Temple and Lehmann bounds for the exponential-cosine screened Coulomb potential in the s wave

In the continuum in three dimensions, H = −½∇² + V(r) in atomic units, with V(r) = −e^(−0.005r) cos(0.005r)/r. Bound the lowest level E with ℓ = 0, using N-term polynomials in r times r e^(−r) or in r² times r e^(−0.3r²) as reduced radial functions. Errors are relative to the binding energy.

Bounds are rounded outwards (lower ones down, upper ones up). Errors and the gap come from the printed numbers; errors marked "under" are worst cases, rounded up.

Temple's bound, E ≥ ⟨H⟩ − σ²/(ρ − ⟨H⟩) with σ² = ⟨H²⟩ − ⟨H⟩², follows from (H − E)(H − ρ) ≥ 0. It needs a ρ above ⟨H⟩ and no higher than the rest of this sector's spectrum. Interval arithmetic shows V ≥ −1/r. That Coulomb potential, a constant plus ½[−b/r] with b = 2, adds ½[−b²/(2n + 2)²] to that constant for n nodes. It therefore has its second level at ½[−(2/4)²] ≈ −0.1250, so take ρ = −0.125. For reference, node counting gives −0.495000125 < E < −0.495000124. The tables give the N-term Ritz upper bound, that state's variance and Temple bound, and Lehmann's lower bound. Brackets give errors from the middle of the node count's interval.

For u = r e^(−r), Hu/u = 1/r − 0.5 − cos(0.005r)e^(−0.005r)/r. ⟨1/r⟩ = 1 and ⟨cos(0.005r)e^(−0.005r)/r⟩ = 6432000000/6464320801 ≈ 0.9950001242, so ⟨H⟩ ≈ −0.4950001242. The square is 1/r² − 1/r + 0.25 − 2 cos(0.005r)e^(−0.005r)/r² + cos(0.005r)e^(−0.005r)/r + cos²(0.005r)e^(−0.01r)/r², so ⟨H²⟩ ≈ 2.0000000 − 1.0000000 + 0.2500000 − 3.9900001 + 0.9950001 + 1.9900251 ≈ 0.2450251 and σ² ≈ 2.2954×10⁻¹⁴, from unrounded values. Temple subtracts (2.2954×10⁻¹⁴)/0.37000 ≈ 6.204×10⁻¹⁴.
With u normalized and ru added, the matrices of 1, H and H² are S ≈ [[1, 1.5], [1.5, 3]], H ≈ [[−0.495, −0.7425], [−0.7425, −0.985001]] and G ≈ [[0.245025, 0.367538], [0.367538, 1.24008]]. From the unrounded entries, Ritz's equation is λ² + 0.3233338287λ − 0.08497483762 ≈ 0. Lehmann's bound, the best Temple bound in the span, is the root below ρ of det(G − ρH − λ(H − ρS)), here λ² − 2.672925434λ − 1.568123545 ≈ 0.
N | Ritz | its σ² | its Temple bound | Lehmann
1 | −0.4950001242 (under 2×10⁻⁷%) | 2.30×10⁻¹⁴ | −0.4950001243 (under 2×10⁻⁷%) | −0.4950001243 (under 2×10⁻⁷%)
2 | −0.4950001242 (under 2×10⁻⁷%) | 5.36×10⁻¹⁴ | −0.4950001243 (under 2×10⁻⁷%) | −0.4950001243 (under 2×10⁻⁷%)
3 | −0.4950001242 (under 2×10⁻⁷%) | 7.51×10⁻¹⁵ | −0.4950001243 (under 2×10⁻⁷%) | −0.4950001243 (under 2×10⁻⁷%)
At N = 3, the Ritz state's innermost 1% of probability carries 78% of σ², and its outermost 1% carries 4%.

For u = r e^(−0.3r²), Hu/u = 0.9 − 0.18r² − cos(0.005r)e^(−0.005r)/r. ⟨r²⟩ = 5/2 = 2.5 and ⟨cos(0.005r)e^(−0.005r)/r⟩ ≈ 0.869039, so ⟨H⟩ ≈ −0.419039. The square is 0.81 − 0.324r² + 0.0324r⁴ − 1.8 cos(0.005r)e^(−0.005r)/r + 0.36r cos(0.005r)e^(−0.005r) + cos²(0.005r)e^(−0.01r)/r², so ⟨H²⟩ ≈ 0.8100 − 0.8100 + 0.3375 − 1.5643 + 0.5199 + 1.1913 ≈ 0.4844 and σ² ≈ 0.3088. Temple subtracts 0.3088/0.2940 ≈ 1.050.
Adding r²u gives S ≈ [[1, 2.5], [2.5, 10.4167]], H ≈ [[−0.419039, −1.06923], [−1.06923, −1.36619]] and G ≈ [[0.484438, 0.707996], [0.707996, 3.08824]]. From the unrounded entries, Ritz's equation is λ² + 0.0924047λ − 0.136985 ≈ 0. Lehmann's is λ² − 0.0294364λ − 1.68050 ≈ 0.
N | Ritz | its σ² | its Temple bound | Lehmann
1 | −0.419 (15%) | 0.3088 | −1.470 (197%) | −1.470 (197%)
2 | −0.4191 (15%) | 0.3017 | −1.445 (192%) | −1.282 (159%)
3 | −0.463 (6.5%) | 0.283 | −1.301 (163%) | −0.992 (100%)
4 | −0.4647 (6.1%) | 0.2936 | −1.329 (168%) | −0.944 (91%)
6 | −0.476 (3.8%) | 0.290 | −1.303 (163%) | −0.817 (65%)
8 | −0.482 (2.6%) | 0.2848 | −1.280 (159%) | −0.741 (50%)
At N = 8 (1.6 s), the Ritz state's innermost 1% of probability carries 82% of σ², and its outermost 1% carries 1%.

With ρ = −0.125, the tables give at best −0.4950001243 ≤ E ≤ −0.4950001242, a gap of 2.0×10⁻⁸%.